Raising a 2-RDM bound without knowing the answer: 7 electrons in 6 orbitals of the methylthiyl radical with its C–H5 bond stretched to 1.55 Å

The methylthiyl radical (CH₃S, SMILES C[S]), with its C–H5 bond stretched from 1.09 to 1.55 Å. Bond lengths in Å: C–S 1.79. We keep 7 electrons in 6 localized ROHF/cc-pVDZ orbitals of the doublet, and freeze the other 18. Filled in the mean field: 1 = s(S), 2 = σ(C–S), 3 = σ(C–H5). Half filled: 4 = p(S). Empty: 5 = σ*(C–S), 6 = σ*(C–H5).

H = Σ h_pq E_pq + ½ Σ (pq|rs)(E_pq E_rs − δ_qr E_ps), where E_pq = a_p†a_q + b_p†b_q, and a and b annihilate up and down electrons. Our bounds are for this finite model, defined by these rounded integrals, with h_pq = h_qp, (pq|rs) = (qp|rs) = (rs|pq) and all others zero. Repulsion integrals under 6 were replaced by their mean field. All energies are in millihartree.
h11 = −2847, h22 = −3113, h33 = −2341, h44 = −2464, h55 = −2318, h66 = −1984, h12 = −245, h13 = 31, h15 = 163, h16 = 9, h23 = −103, h25 = 27, h26 = −26, h35 = −87, h36 = −266, h56 = −41
(11|11) = 556, (11|22) = 364, (11|33) = 198, (11|44) = 467, (11|55) = 377, (11|66) = 206, (22|22) = 625, (22|33) = 344, (22|44) = 389, (22|55) = 528, (22|66) = 368, (33|33) = 549, (33|44) = 218, (33|55) = 339, (33|66) = 529, (44|44) = 468, (44|55) = 373, (44|66) = 226, (55|55) = 501, (55|66) = 366, (66|66) = 551
(12|12) = 20, (14|14) = 95, (15|15) = 47, (23|23) = 13, (24|24) = 21, (25|25) = 127, (26|26) = 15, (35|35) = 14, (36|36) = 156, (45|45) = 20, (56|56) = 19
(11|12) = −8, (11|15) = 34, (11|16) = 8, (11|25) = −92, (11|26) = −6, (11|35) = 18, (11|36) = 29, (11|56) = 7, (22|12) = 39, (22|13) = −8, (22|15) = −69, (22|23) = 12, (22|25) = 38, (22|35) = 23, (22|36) = 96, (33|12) = 7, (33|13) = −6, (33|15) = −34, (33|16) = −9, (33|23) = 22, (33|25) = 82, (33|26) = 23, (33|36) = −7, (33|56) = 7, (44|12) = 19, (44|15) = −14, (44|25) = −72, (44|35) = 16, (44|36) = 35, (55|12) = 18, (55|13) = −6, (55|15) = −42, (55|23) = 9, (55|25) = 46, (55|35) = 15, (55|36) = 101, (66|12) = 6, (66|13) = −6, (66|15) = −37, (66|16) = −8, (66|23) = 17, (66|25) = 97, (66|26) = 18
(12|15) = −27, (12|25) = −15, (14|24) = 20, (14|45) = −18, (15|25) = −12, (15|36) = −13, (23|25) = 12, (23|26) = 13, (23|35) = 10, (23|36) = 9, (23|56) = 13, (24|45) = −19, (25|26) = 6, (25|36) = 46, (26|35) = 11, (26|56) = 15, (35|36) = 6, (35|56) = 14, (36|56) = −7

We want a good lower bound on the energy E of the lowest doublet, and will compare with a trial state only at the end. The variational 2-RDM (two-electron reduced density matrix) lower bound, or bootstrap, is a semidefinite program. Its unknowns are the one- and two-body moments (expectation values), and it minimizes ⟨H⟩ under conditions that the true state meets. The moments that it finds, the minimizer, need not be those of any state. They can be taken real, and averaged over spin rotations and the changes of orbitals' signs that leave H unchanged. For an open shell, averaging over rotations makes the program smaller but the bound weaker. We start with the sum rules ⟨N⟩ = 7, ⟨E_pq N⟩ = 7⟨E_pq⟩ and ⟨S²⟩ = ¾, and with ⟨O†O⟩ ≥ 0 for every O that removes two electrons (the P condition), adds two (Q) or moves one (G). At each step we try further conditions, going on to larger ones, up to a limit, if none gains much. We shortlist them by their results, and from that list keep the cheapest that gains at least half as much as the best.

For orbital 1, say, n1 = E11, m1 = 2 − n1, q1 = n1 − 1, S1 is its spin, and z1, s1 and d1 project on zero, single and double occupation. Numbers are computed in floating point unless they are called proved. Proved bounds are rounded outwards. Unproved energies and gains can be off by 1 in their last digit, as we round them so that they add up. Working uses the printed numbers, an expectation value given without working uses the unrounded moments, and a 0 may be a small number rounded.

Step 1. P, Q and G give −11796.129. We show a few of the moments, rounded, in units of 10⁻⁴.
moment | meaning | minimizer
m3 | holes in σ(C–H5) | 640
n6 | electrons in σ*(C–H5) | 638
n5 | electrons in σ*(C–S) | 282
m3n6 | holes in σ(C–H5) times electrons in σ*(C–H5) | 1247
m2n5 | holes in σ(C–S) times electrons in σ*(C–S) | 485
m2m3 | holes in σ(C–S) times holes in σ(C–H5) | 117
S4·S6 | spin correlation of p(S) and σ*(C–H5) | −81
S3·S4 | spin correlation of σ(C–H5) and p(S) | 53
S3·S6 | spin correlation of σ(C–H5) and σ*(C–H5) | −19
E63² | a pair from σ(C–H5) to σ*(C–H5) | −3402
E52² | a pair from σ(C–S) to σ*(C–S) | −1915
E52E63 | electrons from σ(C–S) to σ*(C–S) and from σ(C–H5) to σ*(C–H5) | −1090

Erdahl's T1 condition is ⟨O†O + OO†⟩ ≥ 0 for any sum O of products of three annihilators. The three-body terms cancel. T2 is like T1, but for products of a creator followed by two annihilators. The negative eigenvalues of the whole T1 matrix, over spin orbitals, add up to −694 in those units, with most weight on products of the orbitals 346 (22%), 245 (18%), 256 (11%) and 236 (6%). Those of T2 add up to −3307, led by 6†46 (5%), 5†25 (5%), 5†45 (5%) and 2†25 (4%).

To find the numbered tests, we scan thousands of simple inequalities at the minimizer, and pick a few that it breaks, favouring short ones with a large estimated gain.

(1) An odd number of electrons in s(S), σ(C–S), p(S) and σ*(C–S) leaves a net spin. With Y = m1 + m2 − q4 − n5 and T = S1 + S2 − S4 + S5, Y + 2Tz is odd, so its square is at least 1, and averaging over rotations gives 3Y² + 4T² ≥ 3.
⟨Y²⟩ = ⟨1 + m1 + m2 + n5 + 2 z1 + 2 z2 − s4 + 2 d5 + 2 m1m2 − 2 m1q4 − 2 m1n5 − 2 m2q4 − 2 m2n5 + 2 q4n5⟩ = 10000 + 50 + 254 + 282 + 2(17) + 2(111) − 9976 + 2(131) + 2(33) − 2(26) − 2(88) − 2(25) − 2(485) + 2(31) = 8
⟨T²⟩ = ⟨¾ s1 + ¾ s2 + ¾ s4 + ¾ s5 + 2 S1·S2 − 2 S1·S4 + 2 S1·S5 − 2 S2·S4 + 2 S2·S5 − 2 S4·S5⟩ = ¾(16) + ¾(31) + ¾(9976) + ¾(20) + 2(−8) − 2(3) + 2(−4) − 2(15) + 2(−9) − 2(16) ≈ 7422
⟨3Y² + 4T² − 3⟩ = 3(8) + 4(7422) − 30000 = −288, which is impossible.

(2) W = S5·S6 − 3 S3·S5 vanishes unless σ*(C–S) has an unpaired electron. If only orbital 6 has one too, W ≥ −¾, and if only 3 has, W ≥ −¾. If both have, W is −½ in the quartet and ½ ± ½√13 in the doublets. So, rounding down, W ≥ −(11/8) s5.
⟨(11/8) s5 + S5·S6 − 3 S3·S5⟩ = (11/8)(20) + (−14) − 3(15) = −31.5, which is impossible.

(3) The spin of σ*(C–H5) can't pair fully with σ(C–H5) and σ*(C–S) at once. They have spin j ≤ 1, and its product with a spin ½ is at least −(j + 1)/2. So S6·(S3 + S5) ≥ −s6.
⟨s6 + S3·S6 + S5·S6⟩ = 24 + (−19) + (−14) = −9, which is impossible.

T2′ extends T2 by letting each of its two squares add its own single annihilators, on any of the same orbitals, to O. Braces limit O to some orbitals. Three sets in braces give the orbitals for each of O's three factors. Doublet or quartet limits O to that spin. We can ask that a few orbitals have a positive reduced density matrix, with only the electron numbers and spins that the other orbitals can complete. Its higher moments are new unknowns, shared with any other condition on those orbitals.
A condition's cost is its number of Lagrange multipliers: one for an equation or inequality, and r(r + 1)/2 for each spin block with r rows, which makes 2034 for P, Q and G. Its least eigenvalue is that of its matrix at the current minimizer, in the moments' units, with a row for each distinct product of operators. Its gain is the rise in the bound when we add it and solve again. A density matrix has a row for each allowed state. Higher moments are chosen to make the least eigenvalue as large as possible, even where kept conditions share them.
To search for good orbitals for a type of condition, we estimate the gains of many choices, solve with up to three of the most promising, and list the best. Other candidates may just take the orbitals of a numbered test. In all we solve with 15 conditions, and list 9.
condition | cost | least eigenvalue | gain
(3) alone | 1 | – | 0.037
(2) alone | 1 | – | 0.068
(1) alone | 1 | – | 0.060
quartet T1 on {2,3,4,6} | 10 | −9.1 | 0.028
T1 on {6}{2,3}{5,6} | 24 | −13 | 0.170
(3) for every choice of orbitals | 60 | – | 0.085
T2 on {2,5}†{4}{1,2,5} | 99 | −81 | 0.734
density matrix of {3,5,6} | 104 | −1.6 | 0.288
T2′ on {2,5}†{4}{2,5} | 115 | −81 | 0.613
We keep T2 on {2,5}†{4}{1,2,5}, and the bound rises to −11795.395.

Step 2. From here on we mostly pick moments that have changed a lot, or that a test below depends on.
moment | meaning | last minimizer | minimizer
d6 | σ*(C–H5) doubly occupied | 307 | 309
q4n5 | excess electrons in p(S) times electrons in σ*(C–S) | 31 | 50
S3·S4 | spin correlation of σ(C–H5) and p(S) | 53 | 89
S4·S5 | spin correlation of p(S) and σ*(C–S) | 16 | −11
E51 | an electron from s(S) to σ*(C–S) | −113 | −119

The negative eigenvalues of T1 add up to −590, led by 346 (31%), 356 (13%), 256 (12%) and 236 (5%). Those of T2 add up to −2729, led by 3†34 (8%), 4†36 (6%), 6†46 (5%) and 3†25 (4%).

(4) The spin of σ(C–S) can couple to σ*(C–H5) only while that holds one electron, and S2·S6 is −¾ in a singlet and ¼ in a triplet. So S2·S6 ≤ ¼ s6.
⟨¼ s6 − S2·S6⟩ = ¼(23) − 13 = −7.25, which is impossible.

(5) An orbital that is empty or doubly occupied acts as a spin ½ (Anderson's pseudospin), which adding a pair flips. W = ¼[(n4 − 1)(n5 − 1) − (E45² + E54²)] is a product of the pseudospins of p(S) and σ*(C–S). It is ¼ or −¾ if neither is singly occupied, and otherwise 0. So W ≤ ¼(1 − s4).
⟨¼(1 − s4) − W⟩ = ⟨¼ + ¼ q4 − ¼ s4 − ¼ q4n5 + ½ E54²⟩ = 2500 + ¼(20) − ¼(9979) − ¼(50) + ½(−9) = −6.75, which is impossible.

We solve with 10 conditions, and list 7.
condition | cost | least eigenvalue | gain
(4) alone | 1 | – | 0.026
density matrix of {2,6} | 15 | −3.8 | 0.026
(5) for every choice of orbitals | 30 | – | 0.012
T2 on {1,2,5}†{3}{3,6} | 51 | −14 | 0.163
quartet T1 | 210 | −5.6 | 0.055
T1 on {2,3,5,6} | 220 | −21 | 0.550
T2′ on {2,5,6}†{6}{3,5} | 231 | −14 | 0.264
We keep T1 on {2,3,5,6}, and the bound rises to −11794.845.

Step 3.
moment | meaning | last minimizer | minimizer
q4n6 | excess electrons in p(S) times electrons in σ*(C–H5) | 48 | 17
S3·S4 | spin correlation of σ(C–H5) and p(S) | 89 | 15
S4·S6 | spin correlation of p(S) and σ*(C–H5) | −64 | 21
E32 | an electron from σ(C–S) to σ(C–H5) | 19 | 34
E51 | an electron from s(S) to σ*(C–S) | −119 | −112

The negative eigenvalues of T1 add up to −565, led by 346 (26%), 245 (22%), 345 (6%) and 246 (5%). Those of T2 add up to −2423, led by 5†45 (6%), 4†36 (5%), 3†34 (5%) and 6†46 (5%).

(6) An odd number of electrons in σ(C–H5), p(S) and σ*(C–H5) leaves a net spin. With Y = m3 − q4 − n6 and T = S3 − S4 + S6, Y + 2Tz is odd, so 3Y² + 4T² ≥ 3.
⟨Y²⟩ = ⟨1 + m3 + n6 + 2 z3 − s4 + 2 d6 − 2 m3q4 − 2 m3n6 + 2 q4n6⟩ = 10000 + 643 + 639 + 2(303) − 9965 + 2(301) − 2(29) − 2(1235) + 2(17) = 31
⟨T²⟩ = ⟨¾ s3 + ¾ s4 + ¾ s6 − 2 S3·S4 + 2 S3·S6 − 2 S4·S6⟩ = ¾(38) + ¾(9965) + ¾(37) − 2(15) + 2(−15) − 2(21) = 7428
⟨3Y² + 4T² − 3⟩ = 3(31) + 4(7428) − 30000 = −195, which is impossible.

We solve with 11 conditions, and list 6.
condition | cost | least eigenvalue | gain
(6) for every choice of orbitals | 60 | – | 0.081
T2 on {1,2,4}†{3}{1,6} | 99 | −14 | 0.123
T2′ on {5,6}†{2}{5,6} | 115 | −4.5 | 0.031
quartet T1 | 210 | −7.0 | 0.103
T1 on {1,2,5,6} | 220 | −11 | 0.382
T2′ on {2,5,6}†{6}{3,5} | 231 | −2.5 | 0.030
The last addition has raised the gain of quartet T1 from 0.055 to 0.103. We keep T1 on {1,2,5,6}, and the bound rises to −11794.463.

Step 4. The unit is now 10⁻⁵.
moment | meaning | last minimizer | minimizer
d5 | σ*(C–S) doubly occupied | 1123 | 1185
q4 | excess electrons in p(S) | 324 | 156
S2·S5 | spin correlation of σ(C–S) and σ*(C–S) | −97 | −98
S4·S6 | spin correlation of p(S) and σ*(C–H5) | 206 | 34
E61E53 | electrons from s(S) to σ*(C–H5) and from σ(C–H5) to σ*(C–S) | −187 | 534

The negative eigenvalues of T1 add up to −5155, led by 346 (30%), 245 (26%), 345 (7%) and 246 (7%). Those of T2 add up to −21475, led by 5†45 (8%), 3†34 (7%), 4†36 (7%) and 6†46 (6%).

(7) While σ*(C–S) holds one electron, the other orbitals have spin 0 or 1, to make ½ in all. Then S5·S = ½(S² + S5² − (S − S5)²) is ¾ or −¼. So S5·S ≥ −¼ s5.
⟨S5·S⟩ = ⟨¾ s5 + S1·S5 + S2·S5 + S3·S5 + S4·S5 + S5·S6⟩ = ¾(344) + (−53) + (−98) + 102 + (−111) + (−250) = −152
⟨¼ s5 + S5·S⟩ = ¼(344) + (−152) = −66, which is impossible.

(8) The spin of σ(C–H5) can couple to σ*(C–S) only while that holds one electron. So S3·S5 ≤ ¼ s5.
⟨¼ s5 − S3·S5⟩ = ¼(344) − 102 = −16, which is impossible.

We solve with 16 conditions, and list 9.
condition | cost | least eigenvalue | gain
(7) alone | 1 | – | 0.029
(7) for every choice of orbitals | 6 | – | 0.029
density matrix of {3,5} | 15 | −8.4 | 0.014
(8) for every choice of orbitals | 30 | – | 0.027
quartet T1 | 210 | −62 | 0.026
T1 on {1,2,4,5} | 220 | −72 | 0.027
T2′ on {5,6}†{5}{2,3,6} | 231 | −57 | 0.063
T1 on {3}{3,5,6}{1,2,4,5,6} | 259 | −413 | 0.113
T2 on {1,2,5}†{3,6}{2,3,5,6} | 786 | −106 | 0.224
We keep T1 on {3}{3,5,6}{1,2,4,5,6}, and the bound rises to −11794.350.

Step 5. The unit is now 10⁻⁴.
moment | meaning | last minimizer | minimizer
q4 | excess electrons in p(S) | 16 | 12
s4 | p(S) singly occupied | 9977 | 9986
S3·S4 | spin correlation of σ(C–H5) and p(S) | 25 | 5
E32 | an electron from σ(C–S) to σ(C–H5) | 40 | 43
E51 | an electron from s(S) to σ*(C–S) | −113 | −104

The negative eigenvalues of T1 add up to −288, led by 346 (24%), 245 (23%), 356 (7%) and 246 (5%). Those of T2 add up to −1415, led by 3†34 (8%), 2†24 (7%), 4†25 (5%) and 4†36 (4%).

(9) This tests the amplitude for moving a pair from p(S) to σ*(C–S) with the T2′ operators u = E54a4 and v = q4a5, writing (u,v) for ⟨u†v + vu†⟩.
(u,u) = ⟨½ + ½ q4 − ½ s4 − ½ q4n5⟩ = 5000 + ½(12) − ½(9986) − ½(17) = 4.5
(v,v) = ⟨1 − s4⟩ = 10000 − 9986 = 14
(u,v) = ⟨−E54²⟩ = 20
For O = u − v, (O,O) = 4.5 + 14 − 2(20) = −21.5, which is impossible.

Three-positivity is ⟨O†O⟩ ≥ 0 for every O with terms of degree one and three, with the three-body moments as new unknowns.
We solve with 13 conditions, and list 7.
condition | cost | least eigenvalue | gain
(9) with any coefficients | 3 | −12 | 0.018
quartet T1 | 210 | −5.6 | 0.016
T1 on {1,2,3,5} | 220 | −3.2 | 0.026
T2 on {1,2,5}†{3,6}{2,3,5,6} | 786 | −8.8 | 0.151
T2′ on {3,5,6}†{2,5}{3,5,6} | 981 | −10 | 0.173
three-positivity on {1,4,5} | 1094 | −4.7 | 0.055
T2 on {2,3,5,6}†{2,5}{2,3,6} | 1200 | −10 | 0.171
We keep T2 on {1,2,5}†{3,6}{2,3,5,6}, and the bound rises to −11794.199.

We stop here, as the conditions' gains have become small next to their total so far.

How much is still missing? The bound has risen by 1.930, while the sum of T2's negative eigenvalues, in units of 10⁻³, has gone from −331 to −118. But that sum can't see what T2 itself misses, so a small one doesn't mean a small gap. To know, we need an upper bound.
A configuration lists the number of electrons in each orbital. The upper bound comes from a trial state, here the lowest doublet eigenvector, at −11793.031. Its main configurations, with their weights rounded down, are 222100 95.5%, 220102 2.8%, 202120 0.82%, 211111 0.26%, 212110 0.12%, 112120 0.09%. So the gap was 3.098 and is now 1.168, with 62% of it closed.

These five additions cost 1584. Leaving out each addition in turn would lose 0.260, 0.210, 0.289, 0.040 and 0.151. For comparison, P, Q and G would leave 0.903 with all of T1 at a cost of 2695, or 0.051 with all of T2′ at a cost of 30201.

For the member of the multiplet with Sz = S, which S₊ annihilates, instead of the average over rotations, P, Q and G alone would cost 5772 and leave an energy gap of 1.620.

For the conditions that we kept, the Lagrange multipliers write H as a constant plus terms with nonnegative expectation values (a sum-of-squares certificate, too long to print). Rounding them and the trial state, checking in exact arithmetic and rounding the result outwards proves −11794.199 ≤ E ≤ −11793.030.
Evaluating the certificate in the trial state shows where the remaining gap is, rounded so as to add up: 0.022 in P, 0.159 in Q, 0.370 in G, 0.112 in T2 on {2,5}†{4}{1,2,5}, 0.078 in T1 on {2,3,5,6}, 0.105 in T1 on {1,2,5,6}, 0.039 in T1 on {3}{3,5,6}{1,2,4,5,6} and 0.283 in T2 on {1,2,5}†{3,6}{2,3,5,6}.